Temple's bound with a proved gap for catechol in the Hubbard model

The molecule is C₆H₆O₂, with the SMILES Oc1ccccc1O. Its eight heavy atoms, numbered in that order, have one π orbital each, and the eight bonds are 1–2–…–8 and 2–7. The Hamiltonian is H = −t Σ hᵢⱼ + Σ εᵢnᵢ + U Σ nᵢ↑nᵢ↓, where hᵢⱼ = Σσ (c†ᵢσ cⱼσ + h.c.) hops along a bond. Here t = 1 and U = 0.75, so energies are in units of t. The site energy εᵢ is −2.375 on oxygens 1 and 8, and 0 elsewhere.

With 10 π electrons and total spin 0, this finite lattice model has 1,176 multiplets, with energies E₀ ≤ E₁ ≤ …. We bound E₀ from both sides, using only products of the Hamiltonian with vectors.

Bounds are rounded outwards: lower ones (including Temple's ρ) down, and upper ones (the mean energies) up. Differences and percentages come from the printed numbers.

Temple's inequality says that a state with mean energy m and variance σ² gives E₀ ≥ m − σ²/(ρ − m), provided that m < ρ ≤ E₁. It follows from ⟨(H − E₀)(H − ρ)⟩ ≥ 0. A Ritz value for E₁ is an upper bound, so it can't serve as ρ. But the repulsion is positive, so no level Eⱼ falls as U grows, with the site energies held fixed, and at U = 0 all are known. The Hückel levels are −3, −2.6812, −1.7526, −0.9095, −0.6766, 1.0542, 1.1312 and 2.0845. Listing their occupations from the lowest up, the free singlets begin:

level | occupations | energy
E₀ | 22222 | −18.0398
E₁ | 222211 | −16.3090
E₂ | 2222101 | −16.2320
E₃ | 222121 | −16.0761
E₄ | 2221201 | −15.9991
E₅ | 22221001 | −15.2787
E₆ | 221221 | −15.2330
E₇ | 2212201 | −15.1560
E₈ | 22212001 | −15.0458
E₉ | 222202 | −14.5782
E₁₀ | 2222011 | −14.5012
E₁₁ | 2222002 | −14.4242
E₁₂ | 222112 | −14.3453
E₁₃ | 212221 | −14.3044
E₁₄–E₁₅ | 2221111 | −14.2683
E₁₆ | 2122201 | −14.2274
E₁₇ | 22122001 | −14.2027
E₁₈ | 2221102 | −14.1913
E₁₉ | 222022 | −14.1124
E₂₀ | 2220211 | −14.0354
E₂₁ | 122221 | −13.9856
E₂₂ | 2220202 | −13.9584
E₂₃ | 1222201 | −13.9086
E₂₄ | 22220101 | −13.5479

The free E₁ gives ρ = −16.309, but at U = 0.75 the best trial state has m = −15.5227685, which is above it. So start from E₂₄ ≥ −13.548 and raise U in steps, with the start and the steps planned from the numerical low spectrum up to the final U. Eⱼ ≥ x means that at most j levels lie below x, so finding i of them in a window under x leaves at most j − i below the window, there and at all larger U. Residuals verify each value to 10⁻⁴ (0.01 s in all, without the planning).

U | known | eigenvalues found below that | conclusion
0.1 | E₂₄ ≥ −13.548 | −13.5860, −13.5878, −13.6664, −13.6855, −13.7725, −13.8460, −13.8544, −13.8916, −13.9213, −13.9446, −13.9990, −14.0055, −14.0904, −14.1626, −14.2238 | E₉ ≥ −14.224
0.2 | E₉ ≥ −14.224 | −14.3369, −14.4517, −14.5406, −14.5861 | E₅ ≥ −14.587
0.4 | E₅ ≥ −14.587 | −14.6265, −14.6324, −14.8321, −14.9504 | E₁ ≥ −14.951

So ρ = −14.951 is valid at U = 0.75, whereas such a chain from E₅ or E₉ is estimated to end near −15.62 or −15.29. The trial states are Lanczos vectors grown from the free ground singlet, which has Σ⟨nᵢ↑nᵢ↓⟩ = 2×0.930 + 2×0.241 + 2×0.278 + 2×0.268 = 3.434, and so m ≈ −18.0398 + 0.75×3.434. The tridiagonal matrix begins with −15.46, −9.84, −8.54, −6.23, −5.13 on its diagonal and 0.55, 1.61, 2.78, 3.45 beside it. Lehmann's bound is Temple's for the vector of the same Krylov space that makes it highest. Widths are shares of the 0.0588 that m gains in all.

Lanczos steps | m ≥ E₀ | σ² | ρ − m | Temple | width | Lehmann | width
0 | −15.464 | 0.307 | 0.513 | −16.07 | 1031% | −16.07 | 1031%
1 | −15.5183 | 0.0245 | 0.5673 | −15.562 | 74% | −15.559 | 69%
2 | −15.5221 | 0.00443 | 0.5711 | −15.5299 | 13% | −15.5285 | 11%
3 | −15.5226 | 0.000802 | 0.5716 | −15.5241 | 2.6% | −15.5238 | 2.0%
4 | −15.52274 | 0.000146 | 0.57174 | −15.52300 | 0.44% | −15.52295 | 0.36%
6 | −15.52276455 | 0.000022 | 0.57176455 | −15.522804 | 0.067% | −15.522787 | 0.038%
8 | −15.5227685 | 0.0000038 | 0.5717685 | −15.522776 | 0.013% | −15.522773 | 0.0077%

Taking E₀ ≈ −15.5227685, after one step the upper bound is off by 0.0045 and Temple's by 0.039. The inequality allows the admixed states to sit at ρ, 0.572 above E₀, while their typical excitation energy σ²/(m − E₀) is 0.0245/0.0045 ≈ 5.4. The numerical E₁ ≈ −13.809 in place of ρ would narrow Temple's last bracket by a factor of 3.00. Temple's last bound is −15.522776, and Lehmann's best gives −15.522773 ≤ E₀ ≤ −15.5227685. This singlet is nondegenerate, with the next at least 0.5717685 higher.